Lower bounds from spin-reflection positivity for a ring of 11 sites with bonds to first and second neighbours in the attractive Hubbard model

The 11 sites have one orbital each, and the 22 bonds are 1–2–…–11, 1–3, 1–10, 1–11, 2–4, 2–11, 3–5, 4–6, 5–7, 6–8, 7–9, 8–10 and 9–11. The Hamiltonian is H = −Σ tᵢⱼhᵢⱼ + U Σ nᵢ↑nᵢ↓, where hᵢⱼ = Σσ (c†ᵢσ cⱼσ + h.c.) hops along a bond. The hopping tᵢⱼ is 0.5 on 1–3, 1–10, 2–4, 2–11, 3–5, 4–6, 5–7, 6–8, 7–9, 8–10 and 9–11, and 1 on the other bonds, with U = −4.

E(N) is the lowest energy of this finite lattice model with N electrons. We certify E(6) and its even neighbours.

Bounds are rounded outwards (lower ones down, upper ones up), unless marked ≈. Differences and percentages come from the printed numbers, and errors marked < are rounded up.

Every multiplet of 6 electrons has a state with three of each spin. Its amplitudes form a 165×165 matrix W, indexed by the up and down occupations a and b. H acts as L(W) = TW + WT + D∘W, where T is the one-body operator for three spinless fermions, ∘ multiplies entries and D(a, b) = −4a·b. So D is minus a Gram matrix.

Replacing a Hermitian W by |W| can't raise that term and changes no other, so some lowest state has W₀ ⪰ 0 (Lieb). If W ≻ 0 and L(W) ⪰ eW, then E(6) tr(W₀W) = tr(W₀L(W)) ≥ e tr(W₀W). This matrix form of Barta's bound needs only 165×165 factorizations for 27,225 amplitudes. The one-electron levels are −3, −2.098 (twice), −0.176 (twice), 1.078 (twice), 1.244 (twice) and 1.452 (twice). W = 1 has L(W) = 2T − 12, so the lowest three give e ≈ 2×(−7.196) − 12 = −26.392. The best determinant found gives −17.66441 and a converged Lanczos vector −19.26038. Errors below are measured from the latter, as shares of the correlation energy between the two, 1.59597.

The matrix exp(−βT) is a number-projected BCS state, and multiplying its entries by exp(−gD), a Gutzwiller factor, keeps it positive. With tr W² = 1 and δ = 10⁻⁷ added to the diagonal, the largest e and the Rayleigh quotient bracket E(6) (a dash is below −100):

β | g = 0 | g = 0.05 | g = 0.1 | g = 0.2 | g = 0.3
0.3 | [−21.0, −17.3] | [−21.6, −16.7] | [−22.2, −16.2] | [−23.2, −15.0] | [−24.0, −14.1]
0.5 | [−25.7, −18.44] | [−20.05, −18.29] | [−20.7, −17.8] | [−21.8, −16.7] | [−22.8, −15.4]
0.7 | [−54, −18.57] | [−25.5, −18.83] | [−19.77, −18.76] | [−20.9, −17.8] | [−22.0, −16.5]
1.5 | [–, −17.8] | [−54, −18.60] | [−27.7, −19.06] | [−20.7, −19.08] | [−21.5, −18.1]
3 | [–, −17.6] | [−65, −18.42] | [−46, −18.92] | [−36, −19.06] | [−30, −18.2]
10 | [–, −17.6] | [–, −18.41] | [−66, −18.91] | [−40, −19.06] | [−32, −18.2]

The best lower bound here, at β = 0.7 and g = 0.1, errs by 32%, and the best upper bound, at β = 1.5 and g = 0.2, by 11%. Lanczos vectors grown from W = 1 needn't be positive, so δ is tuned for their lower bounds.

steps | least eigenvalue of W | δ | E(6) ≥ | error | E(6) ≤ | error
4 | −0.009 | 0.03 | −20.16 | 56% | −18.316 | 59%
8 | −0.002 | 0.03 | −20.00 | 46% | −19.2513 | 0.57%
12 | 3×10⁻⁴ | 3×10⁻⁴ | −19.333 | 4.6% | −19.26032 | 0.0038%
16 | 3×10⁻⁴ | 10⁻⁴ | −19.2665 | 0.38% | −19.26038 | <0.0007%

After 43 Lanczos steps, W's eigenvalues begin 0.847, 0.210, 0.210, 0.155 and 0.155. With δ = 10⁻⁷ it proves −19.26039 ≤ E(6) ≤ −19.26038, in 0.05 s. Other sectors go the same way.

N | size of W | free electrons | E(N) ≥ | E(N) ≤ | E(N) − E(N − 2)
2 | 11 | −6.000 | −6.9279 | −6.9278 | –
4 | 55 | −10.196 | −13.2602 | −13.2601 | [−6.3324, −6.3322]
6 | 165 | −14.392 | −19.2604 | −19.2603 | [−6.0003, −6.0001]
8 | 330 | −14.744 | −23.5058 | −23.5057 | [−4.2455, −4.2453]
10 | 462 | −15.096 | −27.2243 | −27.2242 | [−3.7186, −3.7184]

So at N = 6 the next pair costs 1.7546 to 1.7550 more than the last, against 3.844 for free electrons.